Ground-state bootstrap of an anharmonic well in a magnetic field

A spinless particle of unit mass and charge moves in ℝ², with ħ = 1, in a uniform field B = 3 across the plane. H = ½(p − A)² + V, with A = ½B(−y, x) and
  V = 0.5x² + 0.25x⁴ − 0.5y² + 0.1y⁴ + 0.5x²y² − 0.5x³.
Bound the ground energy E₀ on both sides.

Bounds, including those on V and trial energies, are rounded outwards (lower ones down, upper ones up). Widths, growth factors and percentages come from the printed numbers, and keep two significant digits.

Expanded,
  H = 0.5p_x² + 0.5p_y² − 1.5xp_y + 1.5yp_x + 0.25x⁴ + 0.5x²y² + 0.1y⁴ − 0.5x³ + 1.625x² + 0.625y².
Means are averaged over the symmetry y → −y with complex conjugation. The equations of motion are
  i[H, x] = p_x + 1.5y
  i[H, y] = p_y − 1.5x
  i[H, p_x] = 1.5p_y − x³ − xy² + 1.5x² − 3.25x
  i[H, p_y] = −1.5p_x − x²y − 0.4y³ − 1.25y
and stationarity gives
  O = y: ⟨p_y⟩ − 1.5⟨x⟩ = 0
  O = p_x: 1.5⟨p_y⟩ − ⟨x³⟩ − ⟨xy²⟩ + 1.5⟨x²⟩ − 3.25⟨x⟩ = 0
  O = xy: ⟨xp_y⟩ + ⟨yp_x⟩ − 1.5⟨x²⟩ + 1.5⟨y²⟩ = 0
  O = xp_x: ⟨p_x²⟩ + 1.5⟨xp_y⟩ + 1.5⟨yp_x⟩ − ⟨x⁴⟩ − ⟨x²y²⟩ + 1.5⟨x³⟩ − 3.25⟨x²⟩ = 0
  O = yp_y: ⟨p_y²⟩ − 1.5⟨xp_y⟩ − 1.5⟨yp_x⟩ − ⟨x²y²⟩ − 0.4⟨y⁴⟩ − 1.25⟨y²⟩ = 0
No operator lowers the ground energy, so ⟨O†[H, O]⟩ ≥ 0:
  O = x − iy: −⟨xp_y⟩ + ⟨yp_x⟩ + 1.5⟨x²⟩ + 1.5⟨y²⟩ + 1 ≥ 0
  O = p_x + ip_y: −1.5⟨p_x²⟩ − 1.5⟨p_y²⟩ + ⟨x³p_y⟩ − ⟨x²yp_x⟩ + ⟨xy²p_y⟩ − 0.4⟨y³p_x⟩ − 1.5⟨x²p_y⟩ + 3.25⟨xp_y⟩ − 1.25⟨yp_x⟩ + 2⟨x²⟩ + 1.1⟨y²⟩ − 1.5⟨x⟩ + 2.25 ≥ 0
  O = p_x − ip_y: 1.5⟨p_x²⟩ + 1.5⟨p_y²⟩ − ⟨x³p_y⟩ + ⟨x²yp_x⟩ − ⟨xy²p_y⟩ + 0.4⟨y³p_x⟩ + 1.5⟨x²p_y⟩ − 3.25⟨xp_y⟩ + 1.25⟨yp_x⟩ + 2⟨x²⟩ + 1.1⟨y²⟩ − 1.5⟨x⟩ + 2.25 ≥ 0
  O = p_x − ix: −⟨p_x²⟩ + 1.5⟨xp_y⟩ − 1.5⟨yp_x⟩ − ⟨x⁴⟩ − ⟨x²y²⟩ + 1.5⟨x³⟩ − 1.75⟨x²⟩ + 0.5⟨y²⟩ − 1.5⟨x⟩ + 2.125 ≥ 0
  O = p_y − iy: −⟨p_y²⟩ + 1.5⟨xp_y⟩ − 1.5⟨yp_x⟩ − ⟨x²y²⟩ − 0.4⟨y⁴⟩ + 0.5⟨x²⟩ − 0.65⟨y²⟩ + 1.125 ≥ 0
Products of x and p are Weyl-ordered.

The lowest Landau level and V ≥ −0.626, which a sum of squares proves, give E₀ ≥ 0.874. With mixed moments, H equals 1.03 + v†Gv, where the positive pivots of G's Gaussian elimination show that it is a sum of squares:
  v = (p_y, ip_x, y², ixy, x², iy, x, 1), G = [0.5, −0.44, 0, −0.098, 0, −0.68, −0.75, 0; −0.44, 0.5, 0.0029, 0, −0.067, 0.75, 1.02, −0.022; 0, 0.0029, 0.1, −0.0021, 0.139, 0.004, −0.012, −0.253; −0.098, 0, −0.0021, 0.222, 0.0513, 0.012, −0.129, 0.016; 0, −0.067, 0.139, 0.0513, 0.25, −0.09, −0.25, −0.344; −0.68, 0.75, 0.004, 0.012, −0.09, 1.131, 1.51, −0.03; −0.75, 1.02, −0.012, −0.129, −0.25, 1.51, 2.313, −0.018; 0, −0.022, −0.253, 0.016, −0.344, −0.03, −0.018, 0.67], pivots ≈ 0.50, 0.11, 0.10, 0.14, 0.012, 0.0022, 0.015, 0.028
So E₀ ≥ 1.03.

By themselves, squares O†O with O above weight 2 add nothing, since their leading terms can't cancel. They count in the rows that impose both ⟨O†O⟩ ≥ 0 and ⟨O†[H, O]⟩ ≥ 0. The weights are 1 for x and y and 2 for each momentum. The table has the least and greatest ⟨H⟩ that the constraints allow, for all O up to a weight, from exactly checked semidefinite duals. The width between them is relative to E₀ − min V ≈ 2.06.

constraints | free moments | lower | upper | width | seconds
squares only | 16 | 1.07 | none | — | 0.02
both, weight 2 | 13 | 1.07 | 1.63 | 0.27 | 0.03
both, weight 3 | 27 | 1.414 | 1.488 | 0.036 | 0.07
both, weight 4 | 43 | 1.43217 | 1.447 | 0.0072 | 0.3
both, weight 5 | 70 | 1.43233644 | 1.43272 | 1.9×10⁻⁴ | 2
both, weight 6 | 99 | 1.43233706 | 1.43233716 | 4.9×10⁻⁸ | 14

A trial state with 46 oscillator states a mode gives E₀ ≤ 1.43233707. With constraints left out at weight 4, each bound's distance from the opposite end of the best interval, [1.43233706, 1.43233707], grows by the factor in brackets:

restriction | lower | upper
momenta appear in no product | 1.335 (×580) | 1.60 (×11)
no product of two momenta | 1.4291 (×19) | 1.455 (×1.5)
no O above weight 2 mixes variables | 1.4229 (×56) | 1.462 (×2.0)
⟨O†[H, O]⟩ ≥ 0 only to weight 3, stationarity kept | 1.414 (×110) | 1.488 (×3.8)
⟨O†O⟩ only to weight 3 | 1.4277 (×28) | 1.458 (×1.8)

With ⟨H⟩ at most the trial state's energy, the constraints bound other means, beside uncertified values.

mean of | certified at weight 4 | an optimum with squares only
L = xp_y − yp_x | [1.152, 1.177] | 2.80
x² + y² | [1.329, 1.344] | 2.45
x | [0.11312, 0.11413] | 0.074
x² − y² | [−0.974, −0.959] | −2.11
(x² + y²)² | [3.241, 3.290] | 6.07

The trial states (x + iy)ᵐ exp(−(x² + y²)/4v) have energies
  m = 0: 0.25/v + 2.25v + 1.55v² ≤ 1.645 at v = 0.28
  m = 1: 0.5/v − 1.5 + 4.5v + 4.65v² ≤ 1.906 at v = 0.27
At B = 0, weight 4 and a trial state put the ground energy in [0.60579, 0.60592], so the diamagnetic shift is in [0.826417, 0.826548]. Keeping the zero-field state adds B²⟨x² + y²⟩/8 ≈ 1.583, which is 92% above the shift's upper bound. In other fields, at weight 4:

B | E₀ | ⟨xp_y − yp_x⟩
1.5 | [0.8617, 0.8644] | [0.348, 0.365]
4.5 | [2.077, 2.099] | [2.47, 3.12]
6 | [2.745, 2.770] | [4.28, 4.90]